A sum of squares for three coupled anharmonic coordinates

(a) A particle in three dimensions has H = −∇² + V with V = 2x⁴ + y²z²/4 + z⁴/2 − x²y/2 + y² − z² (ħ²/2m = 1). E₀ is its lowest energy. Enclose E₀ between a sum of squares and a Gaussian.
(b) As in (a), with V = 2x⁴ + y²z²/2 + z⁴/2 − x²y/2 + y² − z².

Bounds are rounded outwards (lower ones down, upper ones up). Gaps and percentages come from the rounded numbers as printed.

(a) For any real vector field W, H = ΣAᵢ†Aᵢ + U with Aᵢ = ∂ᵢ + Wᵢ and U = V + div W − |W|². So E₀ ≥ min U.

W = (2x/3, 2y/3, 2z/3) has div W = 2 and |W|² = 4x²/9 + 4y²/9 + 4z²/9, so
  U = 2x⁴ + y²z²/4 + z⁴/2 − x²y/2 − 4x²/9 + 5y²/9 − 13z²/9 + 2
    = 2(x² − z²/8 − y/8 − 1/9)² + (15/32)(z² − y/15 − 8/5)² + x²z²/2 + y²z²/4 + (47/90)(y − 7/47)² + 5815/7614
and E₀ ≥ 5815/7614 > 0.76.

W = (5x/4, 7y/8, z/2) has div W = 21/8 and |W|² = 25x²/16 + 49y²/64 + z²/4, so
  U = 2x⁴ + y²z²/4 + z⁴/2 − x²y/2 − 25x²/16 + 15y²/64 − 5z²/4 + 21/8
    = 2(x² − y/8 − 25/64)² + (1/2)(z² − 5/4)² + y²z²/4 + (13/64)(y − 25/52)² + 39713/26624
and E₀ ≥ 39713/26624 > 1.49.

W = (5x/4, 7y/8 − 1/8, z/2) has div W = 21/8 and |W|² = 25x²/16 + 49y²/64 + z²/4 − 7y/32 + 1/64, so
  U = 2x⁴ + y²z²/4 + z⁴/2 − x²y/2 − 25x²/16 + 15y²/64 − 5z²/4 + 7y/32 + 167/64
    = 2(x² − y/8 − 25/64)² + (1/2)(z² − 5/4)² + y²z²/4 + (13/64)(y + 3/52)² + 40529/26624
and E₀ ≥ 40529/26624 > 1.52.

Upper bound. Let ψ² be Gaussian with variances (α, β, δ) and mean (0, y₀, 0), so that its kinetic energy is 1/(4α) + 1/(4β) + 1/(4δ). Here ⟨V⟩ = 6α² + y₀²δ/4 + βδ/4 + 3δ²/2 − y₀α/2 + y₀² + β − δ. With α = 1/4, β = 1/2, δ = 1/2 and y₀ = 0, E₀ ≤ (1 + 1/2 + 1/2) + (3/8 + 1/16 + 3/8 + 1/2 − 1/2) = 45/16 < 2.82.

So 1.52 ≤ E₀ ≤ 2.82, a gap of 41% of the zero-point energy (3.20). Numerically (uncertified) E₀ ≈ 2.701. On the same scale the lower bounds 0.76, 1.49 and 1.52 miss it by 61%, 38% and 37%, and the upper by 3.7%.

(b) W = (2x/3, 2y/3, 2z/3) has div W = 2 and |W|² = 4x²/9 + 4y²/9 + 4z²/9, so
  U = 2x⁴ + y²z²/2 + z⁴/2 − x²y/2 − 4x²/9 + 5y²/9 − 13z²/9 + 2
    = 2(x² − z²/8 − y/8 − 1/9)² + (15/32)(z² − y/15 − 8/5)² + x²z²/2 + y²z²/2 + (47/90)(y − 7/47)² + 5815/7614
and E₀ ≥ 5815/7614 > 0.76.

W = (5x/4, 7y/8, z/2) has div W = 21/8 and |W|² = 25x²/16 + 49y²/64 + z²/4, so
  U = 2x⁴ + y²z²/2 + z⁴/2 − x²y/2 − 25x²/16 + 15y²/64 − 5z²/4 + 21/8
    = 2(x² − y/8 − 25/64)² + (1/2)(z² − 5/4)² + y²z²/2 + (13/64)(y − 25/52)² + 39713/26624
and E₀ ≥ 39713/26624 > 1.49.

W = (13x/10, 9y/10, z/2) has div W = 27/10 and |W|² = 169x²/100 + 81y²/100 + z²/4, so
  U = 2x⁴ + y²z²/2 + z⁴/2 − x²y/2 − 169x²/100 + 19y²/100 − 5z²/4 + 27/10
    = 2(x² − y/8 − 133/300)² + (1/2)(z² + y/8 − 63/50)² + (1/2)(yz − z/8)² + x²/12 + (483/3200)(y − 44/207)² + 7z²/3200 + 935407/621000
and E₀ ≥ 935407/621000 > 1.50.

W = (5x/4, y − x²/4, z/2) has div W = 11/4 and |W|² = x⁴/16 − x²y/2 + 25x²/16 + y² + z²/4, so
  U = 31x⁴/16 + y²z²/2 + z⁴/2 − 25x²/16 − 5z²/4 + 11/4
    = (31/16)(x² − 25/62)² + (1/2)(z² − 5/4)² + y²z²/2 + 3281/1984
and E₀ ≥ 3281/1984 > 1.65.

Upper bound. Here ⟨V⟩ = 6α² + y₀²δ/2 + βδ/2 + 3δ²/2 − y₀α/2 + y₀² + β − δ. With α = 1/4, β = 1/2, δ = 1/2 and y₀ = 0, E₀ ≤ (1 + 1/2 + 1/2) + (3/8 + 1/8 + 3/8 + 1/2 − 1/2) = 23/8 < 2.88.

So 1.65 ≤ E₀ ≤ 2.88, a gap of 38% of the zero-point energy (3.27). Numerically (uncertified) E₀ ≈ 2.767. On the same scale the lower bounds 0.76, 1.49, 1.50 and 1.65 miss it by 61%, 39%, 39% and 34%, and the upper by 3.5%.